Two strictly correlated dipoles in a row of two model atoms

On a continuous line, the density ρ is a sum of normalized peaks, with weights 1.25 for exp(−|x|) and 0.75 for exp(−3|x − 3|). Pairs at distance d repel with w = 1/d³. V is the least mean repulsion of any plan, a joint distribution of the two positions with density ρ.

Bounds on the repulsion are rounded outwards (lower ones down, upper ones up). Gaps come from the printed numbers.

Let N(x) be the mean number to the left of x. For falling, convex w, Seidl's plan is optimal (Colombo, De Pascale and Di Marino): draw t uniformly from (0, 1), and put the dipoles where N(x) = t and t + 1. It keeps the count in every interval as steady as whole numbers allow. Here the dipoles' territories meet at x = 0.91.

To bound its energy, cut t into K equal slices. Since w is convex, a pair's mean repulsion in a slice is at least w at its mean distance (Jensen), and at most the chord of w there, drawn across all distances that the positions' ranges allow (w at the least, if they are unbounded). For K = 5, with the chords from unrounded positions:
t | ranges of the positions | mean positions | repulsion ≥ | ≤
0 to 0.2 | −∞ to −1.14, 0.91 to 2.11 | −2.14, 1.45 | 0.0216 | 0.1156
0.2 to 0.4 | −1.14 to −0.45, 2.11 to 2.77 | −0.75, 2.52 | 0.0285 | 0.0372
0.4 to 0.6 | −0.45 to −0.04, 2.77 to 3.01 | −0.230, 2.901 | 0.0325 | 0.0347
0.6 to 0.8 | −0.04 to 0.33, 3.01 to 3.25 | 0.13, 3.11 | 0.0377 | 0.0403
0.8 to 1 | 0.33 to 0.91, 3.25 to ∞ | 0.593, 3.666 | 0.0344 | 0.0782

Averaging over the slices, with the last upper bound standing for V in gap/V:
K | V ≥ | V ≤ | gap/V | time
1 | 0.0302 | no bound | – | <0.01 s
2 | 0.0307 | 0.4036 | 1165% | <0.01 s
5 | 0.03094 | 0.06120 | 94% | 0.01 s
20 | 0.03176 | 0.03404 | 7.1% | 0.04 s
100 | 0.031983 | 0.032151 | 0.52% | 0.3 s
500 | 0.0320084 | 0.0320212 | 0.040% | 0.9 s

The dual certificate is the Kantorovich potential u, whose slope at x is the leftward force from the other dipole when one is at x. With u(−∞) = 0, uncertified and from unrounded positions:
x | ρ | N(x) | the other | u′ | u
−4 | 0.011 | 0.011 | 1.0 | 0.0050 | 0.0083
−3.5 | 0.019 | 0.019 | 1.0 | 0.0074 | 0.0114
−3 | 0.031 | 0.031 | 1.0 | 0.0112 | 0.0159
−2.5 | 0.051 | 0.051 | 1.1 | 0.0171 | 0.0229
−2 | 0.085 | 0.085 | 1.3 | 0.0248 | 0.0334
−1.5 | 0.14 | 0.139 | 1.7 | 0.0297 | 0.0473
−1 | 0.23 | 0.230 | 2.3 | 0.0258 | 0.0613
−0.5 | 0.38 | 0.379 | 2.7 | 0.0274 | 0.0743
0 | 0.63 | 0.625 | 3.0 | 0.0357 | 0.0898
0.5 | 0.38 | 0.871 | 3.4 | 0.0416 | 0.1096
1 | 0.23 | 1.021 | −3.4 | −0.0081 | 0.1226
1.5 | 0.15 | 1.115 | −1.7 | −0.0288 | 0.1121
2 | 0.14 | 1.184 | −1.2 | −0.0278 | 0.0975
2.5 | 0.30 | 1.282 | −0.8 | −0.0255 | 0.0844
3 | 1.2 | 1.594 | −0.1 | −0.0346 | 0.0702
3.5 | 0.27 | 1.897 | 0.6 | −0.0408 | 0.0503
4 | 0.067 | 1.970 | 0.8 | −0.0286 | 0.0326
4.5 | 0.019 | 1.989 | 0.9 | −0.0173 | 0.0214

Moving the peaks, with their shapes fixed (K = 200):
centres | V ≥ | V ≤
0, 1.5 | 0.14938 | 0.14950
0, 2.25 | 0.062913 | 0.062991
0, 4.5 | 0.013500 | 0.013530
0, 6 | 0.008745 | 0.008769